Particular solutions in a notched heptagon

The vertices are A(0, 0), B(5, 0), C(5, 1), D(3, 2), E(1, 2), F(2, 1) and G(0, 1), anticlockwise. Enclose the lowest eigenvalues of the continuum −∇² with hard walls.

Bounds are rounded outwards (lower ones down, upper ones up), and the relative error ε is rounded up.

In polar coordinates about a corner, with θ = 0 on the next side and continuous across the polygon, write [ν] = J_ν(2.05r) sin νθ. If ν is a multiple of 180°/angle, this vanishes on both adjacent sides. The sum u of the terms below solves −∇²u = 2.05²u exactly, and is fitted to be small on the walls. Every fit starts from an accurate finite-element estimate of the level.

corner | angle | terms | r, θ at (3, 1) | value there
A | 90° | −0.03[2] − 1.36[4] | 3.162, 18.4° | −0.3579
B | 90° | −0.27[2] + 0.07[4] | 2.236, 63.4° | −0.0651
C | 116.57° | 0.75[1.544] + 0.87[3.088] | 2.000, 26.6° | 0.4504
D | 153.43° | 0.73[1.173] + 0.61[2.346] + 0.23[3.519] | 1.000, 90.0° | 0.2963
E | 45° | −0.73[4] | 2.236, 18.4° | −0.2507
F | 315° | 0.91[4/7] − 0.29[8/7] − 0.63[12/7] + 0.4[16/7] + 0.87[20/7] − 0.3[24/7] | 1.000, 180.0° | 0.9234
G | 90° | 0.64[2] | 3.000, 90.0° | 0

side | u at its midpoint, corner by corner | proved bound on its size along the side
AB | −0.078 − 0.127 + 0.156 + 0.107 − 0.054 = 0.004 | 0.061
BC | 0.0875 − 0.0285 + 0.1764 − 0.2589 + 0.0306 = 0.0071 | 0.0096
CD | 0.327 − 0.095 − 0.145 − 0.079 + 0.007 = 0.015 | 0.024
DE | 0.006 + 0.060 − 0.049 + 0.068 − 0.097 = −0.012 | 0.037
EF | −0.008 + 0.036 − 0.197 + 0.331 − 0.185 = −0.023 | 0.025
FG | −0.0145 + 0.0104 − 0.1943 + 0.1920 = −0.0064 | 0.013
GA | −0.008 + 0.174 − 0.193 − 0.122 + 0.151 = 0.002 | 0.022

On the disc of radius 0.85 about (3, 1), the angular mean of u is 0.996 J₀(2.05r), whose square integrates to 0.996²π×0.85²(J₀² + J₁²), with J₀ = 0.373 and J₁ = 0.580 at the rim. So ‖u‖ ≥ 1.03. Then ε = (wall maximum)√area/‖u‖ ≤ 0.061√7.5/1.03 ≤ 0.17, and Moler–Payne puts a level between 2.05²/(1 ± ε), in [3.59, 5.07]. It is λ₁, since finite elements prove λ₂ ≥ 7.58. Longer sums, with the wavenumber refitted, give:

terms | relative error ε | lower | upper | time
24 | 0.035 | 4.08 | 4.39 | 0.3 s
32 | 0.0054 | 4.205 | 4.252 | 0.4 s
40 | 0.0022 | 4.219 | 4.238 | 0.5 s
48 | 0.00080 | 4.2252 | 4.2321 | 0.7 s

With one corner left out and all 40 terms placed at the others, ε is useless without F (ν = 4/7), 0.043 without D (ν = 1.173), 0.0078 without C (ν = 1.544), 0.0022 without B (ν = 2), 0.0022 without G (ν = 2), 0.0021 without A (ν = 2) and 0.0020 without E (ν = 4).

Higher levels are enclosed in the same way, and numbered by finite-element bounds on their neighbours.

level | the one before ≤ | the next ≥ | ε, 48 terms | enclosure
2 | 4.23 | 10.6 | 0.0015 | 7.706 to 7.730
3 | 7.72 | 12.2 | 0.0017 | 10.772 to 10.809
4 | 10.8 | 12.6 | 0.0020 | 12.390 to 12.441